Bottom of the lowest band, from local energies, in a hexagonal lattice with plane group p6mm

A particle in the infinite continuum has H = −∇² + V, where

V = 0.3 C₁ − 0.2 C₂ − 0.2 C₃
C₁ = cos x + cos y + cos(x − y)
C₂ = cos(2x − y) + cos(x − 2y) + cos(x + y)
C₃ = cos 3x + cos 3y + cos(3x − 3y)

The coordinates are the phases bᵢ·r of the cell's reciprocal basis, so ∇² = ∂x² + ∂x∂y + ∂y², with energies in units of ħ²b₁²/2m. Reciprocal vectors G = (h, j) have integer entries, and |G|² = h² + hj + j². Bound the least energy E₀, which is measured from V's mean.

Bounds are rounded outwards (lower ones down, upper ones up). Percentages come from the printed numbers.

Term by term V ≥ −(0.3×3 + 0.2×3 + 0.2×3) = −2.1, and subdividing the cell proves V ≥ v = −1.66. To improve on E₀ ≥ −1.66, write H = (∇ + ∇S)†·(∇ + ∇S) + ε, with S real and periodic. Here ε = V + ∇²S − |∇S|² is the local energy of exp(−S). The first term is nonnegative and annihilates exp(−S), so min ε ≤ E₀ ≤ max ε (Barta).

Build S from C₁, C₂ and C₃. Each symmetrized wave C below has −∇²C = tC, so its coefficient in ∇Cᵢ·∇Cⱼ is that in CᵢCⱼ times (tᵢ + tⱼ − t)/2.

wave | t | size at most
C₁ | 1 | 3
C₂ | 3 | 3
C₃ | 9 | 3
C₄ = cos 2x + cos 2y + cos(2x − 2y) | 4 | 3
C₅ = cos(3x − 2y) + cos(3x − y) + cos(2x − 3y) + cos(2x + y) + cos(x − 3y) + cos(x + 2y) | 7 | 6
C₆ = cos(4x − 2y) + cos(2x − 4y) + cos(2x + 2y) | 12 | 3
C₇ = cos(4x − 3y) + cos(4x − y) + cos(3x − 4y) + cos(3x + y) + cos(x − 4y) + cos(x + 3y) | 13 | 6
C₈ = cos 4x + cos 4y + cos(4x − 4y) | 16 | 3
C₉ = cos(5x − 4y) + cos(5x − y) + cos(4x − 5y) + cos(4x + y) + cos(x − 5y) + cos(x + 4y) | 21 | 6
C₁₀ = cos(6x − 3y) + cos(3x − 6y) + cos(3x + 3y) | 27 | 3
C₁₁ = cos 6x + cos 6y + cos(6x − 6y) | 36 | 3

C₁² = 3/2 + C₁ + C₂ + (1/2) C₄, so |∇C₁|² = 3/2 + (1/2) C₁ − (1/2) C₂ − (1/2) C₄
C₁C₂ = C₁ + C₄ + (1/2) C₅, so ∇C₁·∇C₂ = (3/2) C₁ − (3/4) C₅
C₁C₃ = (1/2) C₄ + (1/2) C₅ + (1/2) C₇ + (1/2) C₈, so ∇C₁·∇C₃ = (3/2) C₄ + (3/4) C₅ − (3/4) C₇ − (3/2) C₈
C₂² = 3/2 + C₂ + C₃ + (1/2) C₆, so |∇C₂|² = 9/2 + (3/2) C₂ − (3/2) C₃ − (3/2) C₆
C₂C₃ = C₂ + C₆ + (1/2) C₉, so ∇C₂·∇C₃ = (9/2) C₂ − (9/4) C₉
C₃² = 3/2 + C₃ + C₁₀ + (1/2) C₁₁, so |∇C₃|² = 27/2 + (9/2) C₃ − (9/2) C₁₀ − (9/2) C₁₁

For S = s₁C₁ + s₂C₂ + s₃C₃, ε has mean −1.5 s₁² − 4.5 s₂² − 13.5 s₃², and its terms include C₁ times 0.3 − s₁ − 0.5 s₁² − 3 s₁s₂, C₂ times −0.2 − 3 s₂ + 0.5 s₁² − 1.5 s₂² − 9 s₂s₃ and C₃ times −0.2 − 9 s₃ + 1.5 s₂² − 4.5 s₃².

The coefficients 0.3, −1/15 and −1/45 would make ∇²S cancel V. Tuned for a term-by-term estimate, S = 0.3 C₁ − 0.057 C₂ − 0.022 C₃ gives
ε = −0.1561545 + 0.0063 C₁ − 0.0001595 C₂ + 0.0006955 C₃ + 0.0648 C₄ − 0.01575 C₅ + 0.0048735 C₆ − 0.0099 C₇ − 0.0198 C₈ + 0.005643 C₉ + 0.002178 C₁₀ + 0.002178 C₁₁.
The waves add up to at most 0.4908 in size, so E₀ ≥ −0.647.

Tuned for the true minimum, S = 0.21 C₁ − 0.078 C₂ − 0.018 C₃ gives
ε = −0.097902 + 0.11709 C₁ + 0.034288 C₂ − 0.030332 C₃ + 0.03339 C₄ − 0.0189 C₅ + 0.009126 C₆ − 0.00567 C₇ − 0.01134 C₈ + 0.006318 C₉ + 0.001458 C₁₀ + 0.001458 C₁₁.
At (π, π/2), ε ≈ −0.266, and subdivision proves −0.270 ≤ ε ≤ 0.29 everywhere.

Since min ε is concave in S, it can be maximized numerically, and then proved by subdivision. The listed waves join S in order of their terms' sizes in the last ε above. The shortfall is measured from the upper end of −0.16110901 ≤ E₀ ≤ −0.16110900, which Ritz's method and a Schur complement give in 498 fully symmetric functions (the ground state is positive, so it has that symmetry).

waves in S | rounded coefficients of C₁, C₂, C₃ | E₀ ≥ | relative shortfall | time
C₁, C₂ and C₃ | 0.21, −0.077, −0.018 | −0.269 | 67% | 31 ms
+ C₄, C₅ | 0.28, −0.064, −0.019 | −0.212 | 32% | 34 ms
+ C₇, C₈, C₉ | 0.29, −0.060, −0.021 | −0.1709 | 6.1% | 82 ms
+ C₆, C₁₀, C₁₁ | 0.30, −0.059, −0.020 | −0.1677 | 4.1% | 79 ms
+ 11 more from the previous row's ε | 0.30, −0.059, −0.020 | −0.16124 | 0.081% | 0.7 s
+ 22 more from the previous row's ε | 0.30, −0.059, −0.020 | −0.16110940 | 0.00025% | 3.3 s

The dual of the first row minimizes the energy over densities subject only to the uncertainty relation ⟨−∇²⟩ ≥ (1/4) ⟨C₁⟩²/⟨3/2 + (1/2) C₁ − (1/2) C₂ − (1/2) C₄⟩ and those for other mixtures of C₁, C₂ and C₃. These means are uncertified:

mean of | relaxed density | ground state
C₁ | −0.86 | −0.70
C₂ | 0.71 | 0.43
C₃ | 0.34 | 0.10
−∇² | 0.20 | 0.15

Second-order perturbation theory gives −0.3²×(3/2)/1 − 0.2²×(3/2)/3 − 0.2²×(3/2)/9 ≈ −0.16167, which is provably too low, by about 0.35% of |E₀|.